Density-matrix bounds for triplet ZrH₂ as its Zr–H bonds stretch, (6e, 8o)

The model geometry, chosen for the triplet, is C2v, with these bond lengths in Å: each Zr–H 1.86. Angle: H1–Zr–H2 119°. From there Zr–H1 and Zr–H2 are set to r = 1.6, 1.86, 2.2, 2.7 and 3.2 Å, the pieces moving rigidly. At each point H is the Coulomb Hamiltonian of 6 electrons in the 8 natural orbitals of a ³A₁ CASSCF/def2-SVP (core potential on Zr) solution, with 4 inner orbitals (2 a₁, 1 b₁, 1 b₂) kept full. This finite model is defined by its integrals in double precision, and its lower bounds say nothing about the continuum.

Orbitals at 1.86 Å (C2v labels; main atomic weights; outer means beyond the valence shells):
1 (a₁): σ(Zr–H); H 1s 70%, Zr 5s 15%
2 (b₂): σ(Zr–H); H 1s 74%, Zr 4d 23%
3 (a₁): Zr 4d
4 (a₁): on Zr; Zr 4d 49%, Zr 5s 46%
5 (a₁): σ*(Zr–H); Zr 5s 36%, H 1s 27%, non-valence 13%
6 (b₂): partly outer
7 (a₂), 8 (b₁): outer H p

E(r) is H's lowest triplet eigenvalue, in millihartree (mEh) from −47.584 hartree. The correlation energy will mean its depth below Φ, the high-spin determinant of these orbitals with most weight in that state. How do the lower bounds hold up along this path, and what do they prove about its shape?

Energy bounds are rounded outwards (lower ones down, upper ones up). The gaps and percentages that follow come from the printed numbers.

⟨H⟩ is linear in the one- and two-electron density matrices (the moments), so its minimum under conditions that every state obeys is a lower bound, here certified in interval arithmetic. The minimizing moments are called the optimum. With annihilators a, occupations n = a†a and their total N, ⟨B†B⟩ ≥ 0 for any linear combination B of monomials aa (D), a†a† (Q) or a†a (G). For aaa (T1) or a†aa (T2), the three-electron terms cancel in ⟨B†B + BB†⟩ ≥ 0. T2′ is ⟨B†B + CC†⟩ ≥ 0, where C is of type a†aa and B adds single annihilators to it. The moments are averaged over the triplet (Ψ's below, too), and obey the sum rules ⟨S²⟩ = 2 and ⟨X(N − 6)⟩ = 0 for X = 1 or a†a.

Full CI gives the trial state Ψ (³A₁), which is numerically exact, so the gaps below are the lower bounds' own slack.
r | natural occupations | weight of Φ | correlation energy | E ≤
1.6 Å | 1.98 1.97 1.00 1.00 0.02 0.02 0.01 0.01 | 0.97 | 38.8 | 5.710
1.86 Å | 1.97 1.97 1.00 1.00 0.03 0.02 0.00 0.00 | 0.97 | 39.5 | −39.354
2.2 Å | 1.96 1.95 1.00 1.00 0.05 0.03 0.00 0.00 | 0.96 | 44.0 | −20.068
2.7 Å | 1.92 1.90 1.00 1.00 0.12 0.06 0.00 0.00 | 0.90 | 59.6 | 49.018
3.2 Å | 1.84 1.75 1.00 1.00 0.29 0.12 0.00 0.00 | 0.79 | 89.1 | 107.944

Lower bounds, with each gap as a share of the correlation energy:
r | DQ | DQG | DQG+T1 | DQG+T1+T2′
1.6 Å | −38.3 (113%) | 2.55 (8.1%) | 3.961 (4.5%) | 5.674 (0.093%)
1.86 Å | −82.4 (109%) | −42.24 (7.3%) | −40.932 (4.0%) | −39.403 (0.12%)
2.2 Å | −65.1 (102%) | −23.06 (6.8%) | −21.542 (3.4%) | −20.153 (0.19%)
2.7 Å | −125.8 (293%) | 45.01 (6.7%) | 47.633 (2.3%) | 48.839 (0.30%)
3.2 Å | −261 (414%) | 101.77 (6.9%) | 105.73 (2.5%) | 107.610 (0.37%)
mean seconds | 0.1 | 0.2 | 0.4 | 2.6

Next is the DQG optimum, uncertified. An eigenvalue is the least value of a condition's mean square over B with coefficients of norm 1 (– if above −10⁻⁵).
r | DQG gap | largest difference from Ψ's occupations | T1 eigenvalue | T2 eigenvalue | gap closed by T1
1.6 Å | 3.16 | 0.0053 | −0.0080 | −0.015 | 45%
1.86 Å | 2.886 | 0.0031 | −0.0077 | −0.015 | 45%
2.2 Å | 2.992 | 0.0043 | −0.012 | −0.020 | 51%
2.7 Å | 4.008 | 0.011 | −0.022 | −0.032 | 65%
3.2 Å | 6.174 | 0.028 | −0.049 | −0.092 | 64%

At 1.86 Å, Ψ has the leading weights |22110000⟩ 0.970, |11111100⟩ 0.011, |20112000⟩ 0.0037 (digits are occupations of that point's natural orbitals, in order). The DQG optimum violates T1, for example on orbitals 1 [σ(Zr–H)], 3 [Zr 4d] and 5 [σ*(Zr–H)]. Take B₁ = a₅↓a₃↑a₁↑ and B₂ = a₅↑a₃↓a₁↑ (braces are anticommutators).
rounded mean of | Ψ | DQG
{B₁†, B₁} = n₁↑n₃↑n₅↓ + (1−n₁↑)(1−n₃↑)(1−n₅↓) = 1 − n₁↑ − n₃↑ − n₅↓ + n₁↑n₃↑ + n₁↑n₅↓ + n₃↑n₅↓ | 0.0072 | 0.0027
{B₂†, B₂} = n₁↑n₃↓n₅↑ + (1−n₁↑)(1−n₃↓)(1−n₅↑) | 0.0070 | 0.0015
{B₁†, B₂} = [n₁↑ + (1−n₁↑)]a†₃↑a†₅↓a₅↑a₃↓ = a†₃↑a†₅↓a₅↑a₃↓ | 0.0000 | 0.0038
In the last column the cross term's size exceeds the Cauchy–Schwarz limit √(0.0027×0.0015) = 0.0020. For B = B₁ − B₂, ⟨B†B + BB†⟩ = 0.0027 + 0.0015 − 2×0.0038 = −0.0034, against 0.0142 in Ψ. Alone, this 2×2 block gains next to nothing.

That optimum also violates T2, for example on orbitals 1 [σ(Zr–H)], 3 [Zr 4d] and 5 [σ*(Zr–H)]. Take B₁ = a†₃↓a₅↓a₁↑ and B₂ = a†₃↑a₅↑a₁↑.
rounded mean of | Ψ | DQG
{B₁†, B₁} = n₁↑(1−n₃↓)n₅↓ + (1−n₁↑)n₃↓(1−n₅↓) = n₃↓ − n₁↑n₃↓ + n₁↑n₅↓ − n₃↓n₅↓ | 0.0072 | 0.0017
{B₂†, B₂} = n₁↑(1−n₃↑)n₅↑ + (1−n₁↑)n₃↑(1−n₅↑) | 0.0070 | 0.0005
{B₁†, B₂} = −[n₁↑ + (1−n₁↑)]a†₃↑a†₅↓a₅↑a₃↓ = −a†₃↑a†₅↓a₅↑a₃↓ | 0.0000 | −0.0038
In the last column the cross term's size exceeds the Cauchy–Schwarz limit √(0.0017×0.0005) = 0.0009. For B = B₁ + B₂, ⟨B†B + BB†⟩ = 0.0017 + 0.0005 − 2×0.0038 = −0.0054, against 0.0142 in Ψ. Alone, this 2×2 block gains next to nothing.

At 3.2 Å, where the DQG gap is largest in mEh, Ψ has the leading weights |22110000⟩ 0.789, |11111100⟩ 0.070, |20112000⟩ 0.066. The DQG optimum violates T1, for example on orbitals 4 [Zr 4d] and 5 [σ*(Zr–H)]. For B = a₅↑a₄↓a₄↑, {B†, B} = n₄↑n₄↓n₅↑ + (1−n₄↑)(1−n₄↓)(1−n₅↑) = 1 − n₄↑ − n₄↓ − n₅↑ + n₄↑n₄↓ + n₄↑n₅↑ + n₄↓n₅↑ has the rounded mean 0.000 in Ψ, but −0.013 in that optimum. Alone, this inequality gives E ≥ 101.82, closing 0.8% of the gap.

That optimum also violates T2, for example on orbitals 2 [σ(Zr–H)], 3 [on Zr] and 4 [Zr 4d]. Take B₁ = a†₂↓a₃↓a₂↑ and B₂ = a†₄↓a₃↓a₃↑.
rounded mean of | Ψ | DQG
{B₁†, B₁} = n₂↑(1−n₂↓)n₃↓ + (1−n₂↑)n₂↓(1−n₃↓) = n₂↓ − n₂↑n₂↓ + n₂↑n₃↓ − n₂↓n₃↓ | 0.045 | 0.026
{B₂†, B₂} = n₃↑n₃↓(1−n₄↓) + (1−n₃↑)(1−n₃↓)n₄↓ | 0.003 | 0.009
{B₁†, B₂} = [n₃↓ + (1−n₃↓)]a†₂↑a†₄↓a₃↑a₂↓ = a†₂↑a†₄↓a₃↑a₂↓ | 0.000 | 0.037
In the last column the cross term's size exceeds the Cauchy–Schwarz limit √(0.026×0.009) = 0.015. For B = B₁ − B₂, ⟨B†B + BB†⟩ = 0.026 + 0.009 − 2×0.037 = −0.039, against 0.048 in Ψ. Alone, this 2×2 block gives E ≥ 101.79, closing 0.3% of the gap.

One point's lower bound and another's upper bound enclose E(3.2 Å) − E(1.86 Å), which the trial energies put at 147.298.
conditions | at least | at most | width over that
DQG | 101.77 − (−39.354) = 141.124 | 107.944 − (−42.24) = 150.184 | 6.2%
DQG+T1 | 105.73 − (−39.354) = 145.084 | 107.944 − (−40.932) = 148.876 | 2.6%
DQG+T1+T2′ | 107.610 − (−39.354) = 146.964 | 107.944 − (−39.403) = 147.347 | 0.26%
DQG proves that 1.86 Å is the lowest of these points in this orbital space, whereas DQ cannot rule out 2.2 Å, 2.7 Å or 3.2 Å.